Saturation field of competing exchange on the J₁–J₂ honeycomb lattice, J = (−1, 0.4)

Spins 1/2 sit on the infinite J₁–J₂ honeycomb lattice. Its 2D cell has two sites (A1, A2), and A2(−1,0) is A2 shifted by (−1,0) cells. Each cell's nine bonds form two symmetry classes:
class 1, J₁ = −1: A1–A2, A1–A2(−1,0), A1–A2(0,−1) (first neighbours, making a connected net)
class 2, J₂ = 0.4: A1–A1(1,0), A1–A1(0,1), A1–A1(1,−1), A2–A2(1,0), A2–A2(0,1), A2–A2(1,−1) (second neighbours, making separate nets)
H = Σ J Sᵢ·Sⱼ − h Σ Sᶻᵢ counts each bond once, with ħ = 1. Bound h*, the least h at which the fully polarized state is a ground state.

Bounds, including the single magnon's threshold, are rounded outwards (lower ones down, upper ones up), and a tiny safety margin can shift even round values. Gaps and percentages come from the printed bounds, but the figure after “at least” is the exact difference, rounded down.

Let p₁, p₂ average the singlet projector Π = 1/4 − S·S by class, and n average ν = 1/2 − Sᶻ. A cell's energy exceeds the polarized state's by 3p₁ − 2.4 p₂ + 2hn. Since 0 ≤ Πᵢⱼ ≤ νᵢ + νⱼ, and the antiferromagnetic couplings sum to 2.4 at A1, h* ≤ 2.4.

Give a magnon, or one flipped spin, the amplitudes u = 1, 1 on A1, A2, changing sign with each step along the second axis. A bond's Π is then (Δu)²/2, and by class Σ(Δu)² is 4 and 4 × 2² = 16. So h* ≥ (−4 + 0.4 × 16)/(2 × 2) = 3/5 = 0.6.

Each of these optimized states lies below the polarized one for h under its entry, by interval arithmetic.
state | h* ≥
one magnon, with Bloch phases (30°, 160°) per cell | 0.612
two magnons over 3000 nearby relative positions, with Bloch phases (0°, 0°) per cell | 0.719
three magnons over 9000 nearby relative positions, with Bloch phases (180°, 180°) per cell | 0.682
four magnons over 12000 nearby relative positions, with Bloch phases (0°, 0°) per cell | 0.663

Spread the coefficients of 3p₁ − 2.4 p₂ + 2hn over a cluster to make an operator W, perhaps with added terms whose weights cancel over equivalent places. If W ≥ 0, then summing its symmetry copies shows that no state lies below the polarized one, so h* ≤ h. Here are six of 50 clusters tried with tuned weights, each the best trade-off of bound and simplicity in its size range, except II, picked as a weaker contrast:
I, A1 with three of its nine neighbours: A1, A2, A2(−1,0), A2(0,−1)
II, a class-2 triangle with three of its 15 neighbours: A1, A1(1,0), A1(1,−1), A2, A2(0,−1), A2(1,−1)
III, a triangle with four of its 14 neighbours: A1, A2, A1(1,0), A1(0,1), A1(1,−1), A2(0,1), A2(−1,1)
IV, a class-2 triangle with six of its 15 neighbours: A1, A1(1,0), A1(1,−1), A2, A2(0,−1), A2(1,−1), A1(0,1), A1(0,−1), A1(2,−1)
V, a class-2 triangle with nine of its 15 neighbours: A1, A1(1,0), A1(1,−1), A2, A2(0,−1), A2(1,−1), A1(0,1), A1(0,−1), A1(2,−1), A2(1,0), A2(−1,0), A2(1,−2)
VI, a class-1 bond with its twelve neighbours: A1, A2, A1(1,0), A1(0,1), A2(−1,0), A2(0,−1), A1(1,−1), A1(−1,1), A2(1,−1), A2(−1,1), A1(−1,0), A1(0,−1), A2(1,0), A2(0,1)
The table has the best h at which a search by Newton's method certified each, to 0.001, with the number of free weights in brackets.
cluster | sites | equal weights | tuned weights | added pair terms | added three-site terms | gap relative to 0.719 | seconds
I | 4 | 1.401 | 0.905 (1) | none free | none free | 26% | 0.4
II | 6 | 1.078 | none free | none free | none free | 50% | 0.5
III | 7 | 1.650 | 0.871 (10) | 0.865 (24) | 0.861 (60) | 20% | 2
IV | 9 | 1.078 | 0.849 (5) | 0.838 (11) | 0.827 (29) | 15% | 4
V | 12 | 0.922 | 0.817 (3) | 0.805 (9) | not run | 12% | 6
VI | 14 | 1.185 | 0.800 (13) | 0.791 (51) | not run | 10% | 53

At h = 0.81, number the sites of VI from 1 to 14 and share out these weights evenly:
Π, class 1, total 3: 0.5 over 1–2; 1.49 over 1–5, 1–6, 2–3, 2–4; 0.52 over 3–9, 4–10, 5–8, 6–7; 0.48 over 3–13, 4–14, 5–11, 6–12; 0.01 over 7–9, 8–10
Π, class 2, total −2.4: −0.79 over 1–3, 1–4, 2–5, 2–6; −0.46 over 1–7, 1–8, 2–9, 2–10; −0.42 over 1–11, 1–12, 2–13, 2–14; −0.34 over 3–4, 5–6; −0.04 over 3–7, 4–8, 5–10, 6–9; −0.34 over 7–12, 8–11, 9–13, 10–14; −0.01 over 11–12, 13–14
ν, total 1.62: 0.54 over 1, 2; 0.4 over 3, 4, 5, 6; 0.36 over 7, 8, 9, 10; 0.32 over 11, 12, 13, 14
With 1 to 6 flipped spins, W's lowest levels are 0.0017, 0.0027, 0.0026, 0.012, 0.031, 0.053, and no other sector of flipped spins goes below the least of them. Interval Cholesky factorization proves W ≥ 0.0017 outside the polarized state, where it vanishes, so h* ≤ 0.81. The table's 0.800 comes from a separate certificate at that h, with the weights tuned to seven decimals.

The best upper bound is the table's entry for VI with added pair terms, whose certificate isn't printed. So 0.719 ≤ h* ≤ 0.791. Cluster VI closes 96% of the distance from 2.4 to 0.719. The softest single magnon found would put the threshold at 0.612, which the state of two magnons proves too low by at least 0.106.